Eight neutrons in the 0k17/2 shell with a Gaussian force: bounds on the lowest I = 0 level

Eight neutrons occupy one j = 17/2 orbit, a finite basis of 18 states. In MeV,
H = −2 n₀ − 0.68 n₂ − 0.35 n₄ − 0.24 n₆ − 0.18 n₈ − 0.14 n₁₀ − 0.11 n₁₂ − 0.09 n₁₄ − 0.07 n₁₆,
where n_J counts the pairs of angular momentum J = 0, 2, …, 16. The pair energies come, scaled and rounded, from an attraction ∝ exp(−r²/μ²) that acts only in even partial waves, with μ = 0.5 in units of the oscillator length. Bound E, the lowest of the twelve levels with total spin I = 0.

Bounds are rounded outwards (lower ones down, upper ones up), and the certificate's collected terms down. Gaps and percentages come from the printed numbers.

⟨H⟩ depends only on the mean n_J ≥ 0, so minimizing it under any conditions that every state obeys bounds E from below. There are 8·7/2 = 28 pairs, so E ≥ 28·(−2) = −56. Written as a sum over pairs, I² fixes X = 6 n₂ + 20 n₄ + 42 n₆ + 72 n₈ + 110 n₁₀ + 156 n₁₂ + 210 n₁₄ + 272 n₁₆ at I(I + 1) + 8·6·j(j + 1) = 3876. These sum rules give −28.498, at n₀ = 55/4 and n₁₆ = 57/4.

The square of the rank-k multipole operator (k = 2, …, 17) can't be negative. Recoupled into pairs, it is G_k = 8 + 2 Σ R_k(J) n_J ≥ 0, with R_k(J) = −18{17/2 17/2 J; 17/2 17/2 k} (a 6j symbol). With v particles unpaired (the seniority), the quasi-spin Casimir gives n₀ = (8 − v)(12 − v)/36. The levels divide into 1 with v = 0, 2 with v = 4, 5 with v = 6 and 4 with v = 8, so n₀ ≤ 8/3.

Of these 17 inequalities the minimum violates nine. Each step imposes the violated one that raises the bound most. Only the closest runners-up are named, and bounds come from the unrounded minima.
1. G₁₇ ≈ 8 − 2 n₀ − 1.4316 n₂ − 0.6507 n₄ − 0.1839 n₆ − 0.0311 n₈ − 0.003 n₁₀ − 0.0001 n₁₂ − 3×10⁻⁶ n₁₄ − 2×10⁻⁸ n₁₆ is −19.5 there. Imposing G₁₇ ≥ 0 gives E ≥ −10.782, at n₀ ≈ 3.98, n₁₀ ≈ 16.41 and n₁₆ ≈ 7.61. In its place, n₀ ≤ 8/3 would give −14.020, G₇ (which was −26) would give −14.334 and G₃ (which was −26) would give −15.733.
2. Imposing n₀ ≤ 8/3 gives E ≥ −9.498, at n₀ = 8/3, n₂ ≈ 1.58, n₈ ≈ 12.97 and n₁₆ ≈ 10.78. In its place, G₁₅ (which was −2.9) would give −10.461, G₅ (which was −19) would give −10.726 and G₁₃ (which was −11) would give −10.768.
3. G₁₅ ≈ 8 − 2 n₀ + 0.2848 n₂ + 0.6496 n₄ − 0.6249 n₆ − 0.6388 n₈ − 0.1798 n₁₀ − 0.0196 n₁₂ − 0.0008 n₁₄ − 7×10⁻⁶ n₁₆ is −5.17 there. Imposing G₁₅ ≥ 0 gives E ≥ −9.329, at n₀ = 8/3, n₂ ≈ 1.81, n₈ ≈ 0.894, n₁₀ ≈ 14.53 and n₁₆ ≈ 8.10. In its place, G₇ (which was −10) would give −9.392.
4. G₁₃ ≈ 8 − 2 n₀ + 0.9582 n₂ − 0.6115 n₄ + 0.2747 n₆ + 0.2067 n₈ − 0.6965 n₁₀ − 0.2793 n₁₂ − 0.0258 n₁₄ − 0.0005 n₁₆ is −5.5 there. Imposing G₁₃ ≥ 0 gives E ≥ −9.272, at n₀ = 8/3, n₂ ≈ 1.78, n₈ ≈ 3.07, n₁₀ ≈ 6.69, n₁₄ ≈ 13.60 and n₁₆ ≈ 0.194. In its place, G₅ (which was −17) would give −9.286.
5. G₃ = 8 − (9044 n₀ + 7091 n₂ + 3241 n₄ − 994 n₆ − 3766 n₈ − 3595 n₁₀ − 329 n₁₂ + 3640 n₁₄ + 1904 n₁₆)/4522 is −3.28 there. Imposing G₃ ≥ 0 gives E ≥ −9.268, at n₀ = 8/3, n₂ = 16/9, n₈ ≈ 3.42, n₁₀ ≈ 4.91, n₁₂ ≈ 5.26, n₁₄ ≈ 7.31 and n₁₆ ≈ 2.66. In its place, G₉ (which was −7.2) would give −9.268.
Now all 17 hold. For a certificate, subtract the conditions with rounded multipliers, collect terms, and give all 28 pairs the lowest coefficient:
H ≥ H − 0.3894 G₁₇ − 0.9111 (8/3 − n₀) − 0.06391 G₁₅ − 0.01322 G₁₃ − 0.001396 G₃ − 0.0003077 (X − 3876)
≥ −4.98037 − 0.15305 n₀ − 0.15308 n₂ − 0.13520 n₄ − 0.14532 n₆ − 0.15311 n₈ − 0.15311 n₁₀ − 0.15311 n₁₂ − 0.15311 n₁₄ − 0.15310 n₁₆
≥ −4.98037 − 28·0.15311 ≥ −9.268.
Leaving out one group at a time, the linear program falls to −14.020 without the odd-rank G_k, and can spare seniority or the even-rank G_k.

Trial states in this sector bound E from above. One of greatest G₂, with n_J ≈ 1.39, 0.82, 3.31, 3.26, 3.06, 2.71, 2.46, 3.64, 7.36, gives E ≤ −7.312. The best I = 0 vector in 1,514 determinants (50 ms), with n_J ≈ 2.67, 0.84, 1.48, 2.15, 2.83, 3.52, 4.19, 4.86, 5.47, gives E ≤ −9.2235. (The state of seniority 0 does as well, to three decimals.) The best vector's excess of 0.0445 MeV over −9.268 comes from the certificate's terms (multiplier times value in the unrounded state), led by 0.01791·1.48 for n₄ (60%) and 0.00779·2.15 for n₆ (38%).

For O of the form a†a†a† (T1) or a†a†a (T2), the three-body terms of O†O + OO† ≥ 0 cancel, which leaves 46 matrix conditions on the n_J, of size ≤ 9. Step 5 violates 28, above all T2 at rank 15/2. That one implies −42 n₀ + 106 n₂ + 107 n₄ + 55 n₆ − 12 n₈ − 16 n₁₀ − 24 n₁₂ − 3 n₁₄ + 17 n₁₆ ≥ 0, where step 5 has −146, and this cut alone gives −9.246. With all 46, a minimum (uncertified) has n_J ≈ 2.67, 0.85, 1.48, 2.14, 2.84, 3.52, 4.19, 4.86, 5.46.
conditions | E ≥ | gap | time
sum rules | −28.498 | 420% | <1 ms
linear program | −9.268 | 0.97% | 3 ms
+ T1 | −9.253 | 0.64% | 40 ms
+ T2 | −9.2237 | 0.0044% | 0.1 s
Gaps to the upper bound are shares of the 4.5861 MeV of binding below −4.6374, the mean energy of all states. So −9.2237 ≤ E ≤ −9.2235 MeV, with the lower bound from the T2 row, whose own certificate isn't printed.

Nearby spins have these numbers of levels, two lower bounds and upper bound.
I | levels | linear program | + T1, T2 | E ≤
0 | 12 | −9.27 | −9.23 | −9.22
1 | 10 | −6.76 | −6.31 | −5.47
2 | 32 | −8.22 | −7.97 | −7.89
3 | 30 | −7.37 | −6.99 | −6.51
4 | 51 | −8.20 | −7.95 | −7.58
5 | 48 | −7.34 | −6.96 | −6.51
6 | 66 | −8.16 | −7.91 | −7.47
7 | 61 | −7.29 | −6.92 | −6.43
The ground state lies at or below −9.22. Run on all 40 possible spins, listed or not, the linear program proves that it has I = 0, the least bound among the rest being −8.22 at I = 2.